Sturm sequences for a biaxial spin 8 in a field

A spin 8 has H = D(Sᶻ)² + bSᶻ + g[(S⁺)² + (S⁻)²]/2, in the sector of even Sᶻ. Enclose the two lowest levels E₀ and E₁ for
  (a) D = 3, b = 2, g = 1
  (b) D = 1, b = −6, g = 1
  (c) D = −2, b = −3, g = 3
  (d) D = −2, b = −6, g = 1

Bounds are rounded outwards (lower ones down, upper ones up), and square roots are rounded up. Percentages come from the rounded numbers as printed, and are rounded up.

(a) In the states with Sᶻ = 2k − 8, for k = 0 to 8, H is tridiagonal, and the squared element from k to k + 1 is cₖ = g²(k + 1)(2k + 1)(8 − k)(15 − 2k). The diagonal is d = (176, 96, 40, 8, 0, 16, 56, 120, 208), and c = (120, 546, 990, 1260, 1260, 990, 546, 120). With √c ≤ (11, 23.4, 31.5, 35.5, 35.5, 31.5, 23.4, 11), Gershgorin gives E₀ ≥ −71. Gaussian elimination writes H − E as a sum of squares, weighted by the pivots q₀ = d₀ − E and qₖ₊₁ = dₖ₊₁ − E − cₖ/qₖ. By Sylvester's law of inertia, as many are negative as there are levels below E. They are exact fractions, shown rounded:
E | pivots (rounded) | levels below E
−50 | 226.00, 145.47, 86.25, 46.52, 22.92, 11.02, 16.13, 136.15, 257.12 | 0
−49 | 225.00, 144.47, 85.22, 45.38, 21.24, 5.67, −69.67, 176.84, 256.32 | 1
−8 | 184.00, 103.35, 42.72, −7.18, 183.59, 17.14, 6.23, 40.36, 213.03 | 1
−7 | 183.00, 102.34, 41.67, −8.76, 150.82, 14.65, −4.60, 245.78, 214.51 | 2
So −50 < E₀ < −49 and −8 < E₁ < −7. E₁ − E₀ is 42 to within 2.4%.

(b) The diagonal is d = (112, 72, 40, 16, 0, −8, −8, 0, 16), and c = (120, 546, 990, 1260, 1260, 990, 546, 120). With √c ≤ (11, 23.4, 31.5, 35.5, 35.5, 31.5, 23.4, 11), Gershgorin gives E₀ ≥ −75.
E | pivots (rounded) | levels below E
−61 | 173.00, 132.31, 96.87, 66.78, 42.13, 23.09, 10.13, 7.11, 60.13 | 0
−60 | 172.00, 131.30, 95.84, 65.67, 40.81, 21.13, 5.14, −46.18, 78.60 | 1
−32 | 144.00, 103.17, 66.71, 33.16, −6.00, 234.05, 19.77, 4.38, 20.62 | 1
−31 | 143.00, 102.16, 65.66, 31.92, −8.47, 171.72, 17.23, −0.68, 223.51 | 2
So −61 < E₀ < −60 and −32 < E₁ < −31. E₁ − E₀ is 29 to within 3.5%.

(c) The diagonal is d = (−104, −54, −20, −2, 0, −14, −44, −90, −152), and c = (1080, 4914, 8910, 11340, 11340, 8910, 4914, 1080). With √c ≤ (32.9, 70.1, 94.4, 106.5, 106.5, 94.4, 70.1, 32.9), Gershgorin gives E₀ ≥ −214.9.
E | pivots (rounded) | levels below E
−201 | 97.00, 135.87, 144.83, 137.48, 118.52, 91.32, 59.43, 28.31, 10.85 | 0
−200 | 96.00, 134.75, 143.53, 135.92, 116.57, 88.72, 55.57, 21.57, −2.06 | 1
−172 | 68.00, 102.12, 103.88, 84.23, 37.36, −145.50, 189.24, 56.03, 0.73 | 1
−171 | 67.00, 100.88, 102.29, 81.89, 32.53, −191.62, 173.50, 52.68, −1.50 | 2
So −201 < E₀ < −200 and −172 < E₁ < −171. E₁ − E₀ is 29 to within 3.5%.

(d) The diagonal is d = (−80, −36, −8, 4, 0, −20, −56, −108, −176), and c = (120, 546, 990, 1260, 1260, 990, 546, 120). With √c ≤ (11, 23.4, 31.5, 35.5, 35.5, 31.5, 23.4, 11), Gershgorin gives E₀ ≥ −187.
E | pivots (rounded) | levels below E
−178 | 98.00, 140.78, 166.12, 176.04, 170.84, 150.62, 115.43, 65.27, 0.16 | 0
−177 | 97.00, 139.76, 165.09, 175.00, 169.80, 149.58, 114.38, 64.23, −0.87 | 1
−118 | 38.00, 78.84, 103.07, 112.40, 106.79, 86.20, 50.52, −0.81, 90.40 | 1
−117 | 37.00, 77.76, 101.98, 111.29, 105.68, 85.08, 49.36, −2.06, −0.77 | 2
So −178 < E₀ < −177 and −118 < E₁ < −117. E₁ − E₀ is 60 to within 1.7%.